A two-dimensional exciton moving across a magnetic field

An electron and a hole with mass ratio m_h/m_e = 1.5 have pseudomomentum K = 2 across a field B = 1, which puts their guiding centres K/B = 2 apart. In units with reduced mass and Coulomb coupling 1, their relative motion has H = ½(p + A)² + 0.12(x − 2)² + 0.12y² − 1/r, with A = (−0.1y, 0.1x). Enclose E, the lowest level, in the 2D continuum.

Bounds, including intermediate ones, are rounded outwards (lower ones down, upper ones up), and each ε up to which W ≥ 0 is proved is rounded down. Gaps and percentages come from the printed numbers.

Expanded, H = H₀ − 1/r with H₀ = ½p² + 0.125r² − 0.48x + 0.1L_z + 0.48. Its normal modes have Ω⁴ − 0.52Ω² + 0.0576 = 0, or Ω = 0.4 and 0.6. So its spectrum starts at E₀ = 0.5.

By the diamagnetic inequality, 0.49(p + A)² − 1/r ≥ −2/0.98. The rest of H is at least 0.069, so E ≥ −1.972. Giving 0.43p² to the attraction puts its level n = 1/2 at −2/0.86. Then H₀ − 0.43p² has Ω⁴ − 0.09Ω² + 0.000625 = 0, or Ω = 0.08708 and 0.2871; and a classical minimum of −0.1651, so it's at least 0.021. Together, E ≥ −2.305. From above, the trial function e^(−λr) with n, m = 1/2, 0 has ⟨H⟩ = 0.5λ² − 2λ + 0.48 + 0.1875/λ², and λ = 2 gives E ≤ −1.473.

To prove E ≥ ε, show that H − ε has no negative eigenvalue. For a share t of the kinetic energy, write H − ε = [t(p² + λ²)/2 − 1/r] + W. The bracket is diagonal in the Sturmians, which are Coulomb functions with the common exponent λ and ⟨1/r⟩ = 1. Its entries are tλn − 1, with n = radial nodes + |m| + ½, so only the first few are negative. If W ≥ 0, then W ≥ WP(PWP)⁻¹PW for any projector P (Aronszajn), and with P on a few Sturmians that leaves a finite matrix. For one function φ, with w = ⟨s, Wφ⟩ on each Sturmian s, the determinant changes sign, so that one negative eigenvalue is lifted, if ⟨φ, Wφ⟩ + Σw²/(tλn − 1) < 0. Sturmians left out of a table have w = 0.

Take t = 0.7, λ = 2.2 and ε = −1.502. Then H₀ − 0.35p² has Ω⁴ − 0.17Ω² + 0.004225 = 0, or Ω = 0.17386 and 0.37386; and a classical minimum of −84/1625, so it's at least 0.22216. That is at least ε + tλ²/2 = 0.192, so W ≥ 0. For the single Sturmian φ with n, m = 1/2, 0, which L_z annihilates,
  Wφ = [0.33/r − 0.438 + 0.125r² − 0.48x]φ.
The table has each operator's element between s and φ at λ = 1. By scaling, w is their sum with the weights −0.438/2.2 ≈ −0.199091, 0.125/2.2³ ≈ 0.0117393 and −0.48/2.2² ≈ −0.0991736, plus 0.33 for s = φ.
s (n, m) | overlap | r² | x | w | tλn − 1 | w²/(tλn − 1)
1/2, 0 | 1/2 | 3/4 | 0 | 0.23926 | −0.23 | −0.24889
3/2, 0 | −1/2 | −9/4 | 0 | 0.073132 | 1.31 | 0.0040827
3/2, 1 | 0 | 0 | 3√2/8 | −0.052595 | 1.31 | 0.00211
3/2, −1 | 0 | 0 | 3√2/8 | −0.052595 | 1.31 | 0.00211
5/2, 0 | 0 | 9/4 | 0 | 0.026413 | 2.85 | 2.45e-4
5/2, 1 | 0 | 0 | −√6/8 | 0.030366 | 2.85 | 3.24e-4
5/2, −1 | 0 | 0 | −√6/8 | 0.030366 | 2.85 | 3.24e-4
7/2, 0 | 0 | −3/4 | 0 | −0.0088045 | 4.39 | 1.77e-5
The last column and ⟨φ, Wφ⟩ = 0.23926 add up to −4.2e-4 < 0. That lifts the bracket's only negative entry, so E ≥ −1.502.

Now P takes all Sturmians with n ≤ N. The upper bound is Rayleigh–Ritz's in the same shells, with its own λ, and both are checked in interval arithmetic.
N | functions | λ | t | lower | upper | gap/binding | seconds, given λ
1/2 | 1 | 2.1 | 0.75 | −1.4986 | −1.473 | 0.013 | 0.01
3/2 | 4 | 1.8 | 0.88 | −1.49148 | −1.49038 | 5.5e-4 | 0.01
5/2 | 9 | 2.5 | 0.57 | −1.49132 | −1.49104 | 1.4e-4 | 0.01
9/2 | 25 | 2.5 | 0.57 | −1.49120922 | −1.4912069 | 1.2e-6 | 0.02
13/2 | 49 | 2.5 | 0.57 | −1.491208319 | −1.491208293 | 1.3e-8 | 0.02
The binding energy obeys 1.991208293 ≤ E₀ − E ≤ 1.991208319, and relative gaps use its lower end. The earlier lower bounds fall short of the best upper one by 24% (diamagnetic inequality), 41% (shared kinetic energy) and 0.54% (one-function projection).

Perturbation theory from −2 adds 0.526875 at first order, and −0.002426 (|m| = 0) and −0.0189 (|m| = 1) at second order. Its total, −1.49445, is below the best lower bound by 0.16% of the binding energy.

At N = 5/2 and λ = 2.5, a small t leaves more Sturmians with tλn < 1, and a large t makes W ≥ 0 fail sooner:
t | 1/(tλ) | W ≥ 0 is proved up to ε = | lower
0.06 | 6.67 | 0.295 | none found
0.1 | 4.00 | 0.159 | none found
0.3 | 1.33 | −0.528 | −1.49190
0.57 | 0.702 | −1.482 | −1.49132
0.76 | 0.526 | −2.204 | −2.204

The best Ritz function's moments (uncertified), with the first trial's in brackets, are ⟨1/r⟩ ≈ 4.03 (4.00), ⟨x²⟩ ≈ 0.191 (0.188), ⟨y²⟩ ≈ 0.177 (0.188), ⟨x⟩ ≈ 0.0692 (0) and ⟨L_z⟩ ≈ −6.53e-4 (0). The weights of abs(m) = 0, 1 and 2 are 0.9930, 0.0069 and 7.6e-5.

Varying m_h/m_e, which leaves E₀ the same:
m_h/m_e | binding at least | at most
1.25 | 1.9783 | 1.9784
1.5 | 1.9912 | 1.9913
2 | 2.0244 | 2.0245
5 | 2.1827 | 2.1828

The lowest level of H + gx is concave in g, and its slope is the mean ⟨x⟩. So the chords between lower bounds at ±g and E ≤ −1.491208293 enclose that mean.
g | lower at g | lower at −g | mean ≥ | ≤
0.1 | −1.485092221 | −1.498984754 | 0.061 | 0.078
0.01 | −1.490524653 | −1.491908530 | 0.0683 | 0.0701
0.001 | −1.491139210 | −1.491277593 | 0.06908 | 0.06930
The exciton's velocity is dE/dK = 0.24·(2 − ⟨x⟩), so 0.463368 ≤ dE/dK ≤ 0.463421, against 0.48 without the field.